Order of two Bloch levels at k = (0, 0, 1/2) in a base-centred monoclinic lattice with space group C2

A particle in the infinite continuum has H = −∇² + V, with

V = 0.6 C₁ − C₂ + 0.8 C₃
C₁ = cos x cos y
C₂ = cos x sin y
C₃ = cos(x − z) cos y

The coordinates are the phases bᵢ·r of the conventional cell's reciprocal basis, so ∇² = ∂x² + 0.5∂x∂z + 0.75∂y² + 2∂z², with energies in units of ħ²b₁²/2m. Reciprocal vectors G = (h, j, l) have integer entries with h + j even, and |G|² = h² + 0.5hl + 0.75j² + 2l².

At Bloch vector k = (0, 0, 1/2), sector A is odd under (x, y, z) → (−x, y, −z). Sector B is even under (−x, y, −z). Bound their lowest levels, E_A and E_B, and Δ = E_B − E_A.

Bounds are rounded outwards (lower ones down, upper ones up). Percentages and bounds on Δ come from the printed numbers.

Term by term V ≥ −(0.6×1 + 1×1 + 0.8×1) = −2.4, and subdividing the cell proves V ≥ v = −1.73.

Sector A has symmetrized waves of kinetic energy 0.5, 2, 2, …, of which twelve are needed.

function | kinetic energy t | mean square
f₁ = sin(z/2) | 0.5 | 1/2
f₂ = sin(x − z/2) sin y | 2 | 1/4
f₃ = sin(x − z/2) cos y | 2 | 1/4
f₄ = sin(x + z/2) sin y | 2.5 | 1/4
f₅ = sin(x + z/2) cos y | 2.5 | 1/4
f₆ = sin 2y sin(z/2) | 3.5 | 1/4
f₇ = cos 2y sin(z/2) | 3.5 | 1/4
f₈ = sin(2x − z/2) | 4 | 1/2
f₉ = sin(x − 3z/2) cos y | 5.5 | 1/4
f₁₀ = sin(2x − z/2) sin 2y | 7 | 1/4
f₁₁ = sin(2x − z/2) cos 2y | 7 | 1/4
f₁₂ = sin(2x − 3z/2) sin 2y | 10 | 1/4

C₁f₁ = −(1/2) f₃ + (1/2) f₅
C₂f₁ = −(1/2) f₂ + (1/2) f₄
C₃f₁ = (1/2) f₃ − (1/2) f₉
Vf₁ = 0.5 f₂ + 0.1 f₃ − 0.5 f₄ + 0.3 f₅ − 0.4 f₉
C₁f₂ = −(1/4) f₆ + (1/4) f₁₀
C₂f₂ = −(1/4) f₁ + (1/4) f₇ + (1/4) f₈ − (1/4) f₁₁
C₃f₂ = (1/4) f₆ + (1/4) f₁₂
Vf₂ = 0.25 f₁ + 0.05 f₆ − 0.25 f₇ − 0.25 f₈ + 0.15 f₁₀ + 0.25 f₁₁ + 0.2 f₁₂

So f₁ has energy θ = 0.5, and squared couplings (after normalization) w₂ = 0.5²/2 = 0.125, w₃ = 0.1²/2 = 0.005, w₄ = 0.5²/2 = 0.125, w₅ = 0.3²/2 = 0.045 and w₉ = 0.4²/2 = 0.08. Orthogonal to f₁ and f₂, H ≥ t + v ≥ 2 − 1.73 = 0.27. So E = 0.115 is a lower bound if the Schur complement of H − E on f₁ and f₂ is nonnegative. Each other function lowers that by at most the product of its couplings over t + v − E, which leaves 1/2 × [[a, b], [b, c]], with
a = 0.385 − 0.005/0.155 − 0.17/0.655 − 0.08/3.655 ≥ 0.0713
c = 0.9425 − 0.0325/1.655 − 0.0625/2.155 − 0.0425/5.155 − 0.02/8.155 ≥ 0.8831
b = 0.25
As a > 0 and ac ≥ b², E_A ≥ 0.115. From above, f₁ + u f₂ has energy (0.5 + 0.5 u + u²)/(1 + 0.5 u²), and u = −0.32 gives E_A ≤ 0.421.

Sector B starts at t = 0.5, 2, 2, …, of which 13 are needed.

function | t | mean square
g₁ = cos(z/2) | 0.5 | 1/2
g₂ = cos(x − z/2) cos y | 2 | 1/4
g₃ = cos(x − z/2) sin y | 2 | 1/4
g₄ = cos(x + z/2) cos y | 2.5 | 1/4
g₅ = cos(x + z/2) sin y | 2.5 | 1/4
g₆ = cos 2y cos(z/2) | 3.5 | 1/4
g₇ = sin 2y cos(z/2) | 3.5 | 1/4
g₈ = cos(2x − z/2) | 4 | 1/2
g₉ = cos(x − 3z/2) cos y | 5.5 | 1/4
g₁₀ = cos(2x − z/2) cos 2y | 7 | 1/4
g₁₁ = cos(2x − z/2) sin 2y | 7 | 1/4
g₁₂ = cos(2x − 3z/2) | 7 | 1/2
g₁₃ = cos(2x − 3z/2) cos 2y | 10 | 1/4

C₁g₁ = (1/2) g₂ + (1/2) g₄
C₂g₁ = (1/2) g₃ + (1/2) g₅
C₃g₁ = (1/2) g₂ + (1/2) g₉
Vg₁ = 0.7 g₂ − 0.5 g₃ + 0.3 g₄ − 0.5 g₅ + 0.4 g₉
C₁g₂ = (1/4) g₁ + (1/4) g₆ + (1/4) g₈ + (1/4) g₁₀
C₂g₂ = (1/4) g₇ + (1/4) g₁₁
C₃g₂ = (1/4) g₁ + (1/4) g₆ + (1/4) g₁₂ + (1/4) g₁₃
Vg₂ = 0.35 g₁ + 0.35 g₆ − 0.25 g₇ + 0.15 g₈ + 0.15 g₁₀ − 0.25 g₁₁ + 0.2 g₁₂ + 0.2 g₁₃

Here θ = 0.5, and w₂ = 0.7²/2 = 0.245, w₃ = 0.5²/2 = 0.125, w₄ = 0.3²/2 = 0.045, w₅ = 0.5²/2 = 0.125 and w₉ = 0.4²/2 = 0.08. Keeping g₁ and g₂, with E = −0.138 below 2 − 1.73:
a = 0.638 − 0.125/0.408 − 0.17/0.908 − 0.08/3.908 ≥ 0.1239
c = 1.069 − 0.0925/1.908 − 0.0225/2.408 − 0.0825/5.408 − 0.02/8.408 ≥ 0.9935
b = 0.35
As a > 0 and ac ≥ b², E_B ≥ −0.138. From above, g₁ + u g₂ has energy (0.5 + 0.7 u + u²)/(1 + 0.5 u²), and u = −0.42 gives E_B ≤ 0.352.

So far −0.559 ≤ Δ ≤ 0.237, which leaves the order open. Now let P project on a sector's n functions of least kinetic energy, listed above or not. Ritz's upper bound ignores the rest. Schur's lower bound keeps the couplings to them, but lowers V to −1.73 among them. Aronszajn's lowers W = V + 1.73 ≥ 0 to WP(PWP)⁻¹PW, and also bounds the second level, which Temple's inequality needs.

sector | n | Ritz (upper) | Schur | Aronszajn | Temple | (upper − best lower)/splitting | time
A | 1 | 0.50 | −0.09 | −0.01 | no bound | 363% | 4 ms
A | 3 | 0.42 | 0.13 | 0.16 | −0.30 | 185% | 3 ms
A | 7 | 0.341 | 0.314 | 0.315 | 0.272 | 19% | 4 ms
A | 17 | 0.3241 | 0.3225 | 0.3226 | 0.3179 | 1.1% | 4 ms
A | 39 | 0.322924 | 0.322892 | 0.322892 | 0.322664 | 0.023% | 7 ms
A | 86 | 0.32289576 | 0.32289566 | 0.32289566 | 0.32289445 | 7.1×10⁻⁵% | 13 ms
B | 1 | 0.50 | −0.32 | −0.16 | no bound | 470% | 3 ms
B | 3 | 0.29 | 0.03 | 0.06 | −0.29 | 164% | 3 ms
B | 7 | 0.209 | 0.169 | 0.173 | 0.125 | 26% | 3 ms
B | 17 | 0.1843 | 0.1821 | 0.1822 | 0.1755 | 1.5% | 4 ms
B | 39 | 0.182613 | 0.182577 | 0.182577 | 0.182329 | 0.026% | 6 ms
B | 86 | 0.18258069 | 0.18258050 | 0.18258050 | 0.18257814 | 0.00014% | 14 ms

Hence −0.14031526 ≤ Δ ≤ −0.14031497, and B is lower. Among all the levels at this k (uncertified), E_A is band 2 and E_B is band 1.

First-order perturbation theory gives Δ = 0, missing the splitting. Second order gives 0.5 − 0.13/1.5 − 0.17/2 − 0.08/5 ≈ 0.31233 for A, which is provably too low, by about 7.5% of |Δ|. For B it gives 0.5 − 0.37/1.5 − 0.17/2 − 0.08/5 ≈ 0.15233, which is provably too low, by about 22% of |Δ|.

Against E_A ≈ 0.32290, at n = 7 the Ritz value, 0.34073, is 0.01783 too high and the Schur bound, 0.31477, is 0.00813 too low. The omitted part of the state has mean kinetic energy 5.6 and mean potential −0.2 (uncertified), where the bound assumes −1.73. Giving every omitted function the least of their kinetic energies, 4, makes the Schur bound 0.29394, which multiplies its error by 3.6. Using the floor −2.4 instead makes the Schur bound 0.30842, which multiplies its error by 1.8.